Barta bounds for the 5fπ level of NH⁷⁺ at R = 2.5

An electron in ℝ³ has H = −½Δ − 7/r_A − 1/r_B in atomic units, with A and B fixed 2.5 apart. With ξ = (r_A+r_B)/2.5 and η = (r_B−r_A)/2.5, 5fπ is ρe^(iφ)f(ξ)g(η), in cylindrical ρ and φ, where f has one node and g has 2 nodes. We enclose its energy E without any integral.

Bounds are rounded outwards (lower ones down, upper ones up). Gaps come from the printed bounds.

For E = −(8/25)p², 2r_Ar_B(H−E) acts on fg as the sum of
X = −(ξ²−1)∂² − 4ξ∂ + p²(ξ²−1) − 20ξ and Y = −(1−η²)∂² + 4η∂ + p²(1−η²) − 15η.
X's second eigenvalue α and Y's third β grow with p and cancel at 5fπ, so α + β ≥ 0 at some p proves E ≥ −(8/25)p². Barta's inequality, applied between the nodes, keeps them within the ranges of Xf/f and Yg/g for trial functions with the right numbers of nodes. These ratios have poles unless Xf and Yg vanish at the nodes.

From below, take p = 2.015, t = (ξ−1)/(ξ+1) in [0,1), and f = (ξ+1)^(2.963) e^(−2.015ξ)h(t). Then Xf/f has the term (4.03×4.963 − 20)ξ ≥ 0.00089, and the rest is −17.8669 − 11.7424t − [t(1−t)²h″ + (2 − 4.134t − 5.926t²)h′]/h. Put h = (t−0.35)exp(∫v dt) with v ≈ 0.5844, which makes Xf vanish at 0.35. That makes the rest
−13.3214 − 1.8135t + 2.9774t² − 0.3415t³,
whose turning and end values are −13.3214 at t = 0, −13.6080 at 0.32 and −12.4990 at 1. Adding the ξ term's 0.00089, α ≥ −13.608.
Put g = (η−0.135)(η−0.756)exp(∫v dη) with v = ℓ + (η−0.135)(η−0.756)(−0.026), where ℓ ≈ 1.8781 + 0.0536η has the least degree that makes Yg vanish at 0.135 and 0.756. Then Yg/g = 4.0602 − 15η − 4.0602η² − (1−η²)(3.5940 + 0.2358η − 0.0916η² − 0.0040η³ + 0.0007η⁴) + 4η(1.8754 + 0.0767η − 0.026η²) − (−13.1494 − 7.7118η − 0.2606η² + 0.104η³), the last bracket coming from differentiating the factor (η−0.135)(η−0.756). That is
13.6156 − 0.0223η + 0.1929η² + 0.0318η³ − 0.0923η⁴ − 0.0040η⁵ + 0.0007η⁶,
whose turning and end values are 13.7113 at η = −1, 13.7120 at −0.96, 13.6150 at 0.06 and 13.7224 at 1. So β ≥ 13.614, α + β ≥ 0.006, and E ≥ −(8/25)(2.015)² ≥ −1.300. Here and below, coefficients are shown rounded, but each step and value uses the exact ones.

From above, take p = 1.985, and f = (ξ+1)^(3.037) e^(−1.985ξ)h(t). Then Xf/f has the term (3.97×5.037 − 20)ξ ≤ −0.00311, and the rest is −18.131 − 12.260t − [t(1−t)²h″ + (2 − 3.866t − 6.074t²)h′]/h. Put h = (t−0.3581)exp(∫v dt) with v ≈ 0.553, which makes Xf vanish at 0.3581. That makes the rest
−13.653 − 2.536t + 2.867t² − 0.306t³,
whose turning and end values are −13.653 at t = 0, −14.243 at 0.48 and −13.627 at 1. Adding the ξ term's −0.00311, α ≤ −13.63.
Put g = (η−0.134)(η−0.755)exp(∫v dη) with v = ℓ + (η−0.134)(η−0.755)(−0.015), where ℓ ≈ 1.879 + 0.030η has the least degree that makes Yg vanish at 0.134 and 0.755. Then Yg/g = 3.940 − 15η − 3.940η² − (1−η²)(3.569 + 0.131η − 0.054η² − 0.001η³ + 0.0002η⁴) + 4η(1.878 + 0.043η − 0.015η²) − (−13.231 − 7.629η − 0.145η² + 0.06η³)
= 13.603 + 0.01η − 0.001η² + 0.012η³ − 0.055η⁴ − 0.001η⁵ + 0.0002η⁶,
whose turning and end values are 13.527 at η = −1, 13.606 at 0.41 and 13.568 at 1. So β ≤ 13.61, α + β ≤ −0.02, and E ≤ −(8/25)(1.985)² ≤ −1.260.

At p = 2.015, α's floor −13.608 becomes −14.94 with the node 0.35 at 0.34 and −14.05 with the node 0.35 at 0.36. At p = 2.015, β's floor 13.614 becomes 11.44 with the node 0.135 at 0.085, 9.36 with the node 0.135 at 0.185, 5.31 with the node 0.756 at 0.706, 6.73 with the node 0.756 at 0.806 and 13.50 without the coefficient −0.026. Without (ξ+1)^(2.963), Xf/f would fall like −11.94ξ and give no bound.

Tuning p, the nodes and the polynomials in the two exponents, of the listed degrees in t and η, gives these bounds on E. It starts from a fit to the finite-difference results below. The slack is how far the floors lie under α and β at the true p.
degrees | lower | upper | gap/(−E) | slack under α, β | time
1, 2 | −1.301 | −1.263 | 2.9% | 0.1, 0.07 | 70 ms
1, 3 | −1.297 | −1.264 | 2.6% | 0.1, 0.01 | 70 ms
2, 4 | −1.2908 | −1.2883 | 0.19% | 0.02, 0.001 | 70 ms
2, 5 | −1.2908 | −1.2884 | 0.19% | 0.02, 0.0002 | 80 ms
3, 6 | −1.28930 | −1.28904 | 0.020% | 0.0005, 2×10⁻⁵ | 90 ms
4, 8 | −1.289269 | −1.289256 | 0.0010% | 0.0001, <10⁻⁶ | 0.1 s
5, 10 | −1.2892609 | −1.2892595 | 0.00011% | 6×10⁻⁶, <10⁻⁶ | 0.1 s

Finite differences, uncertified, give E ≈ −1.28926 and α = −β ≈ −13.65, with f vanishing at t ≈ 0.353 and g vanishing at η ≈ 0.134 and 0.755.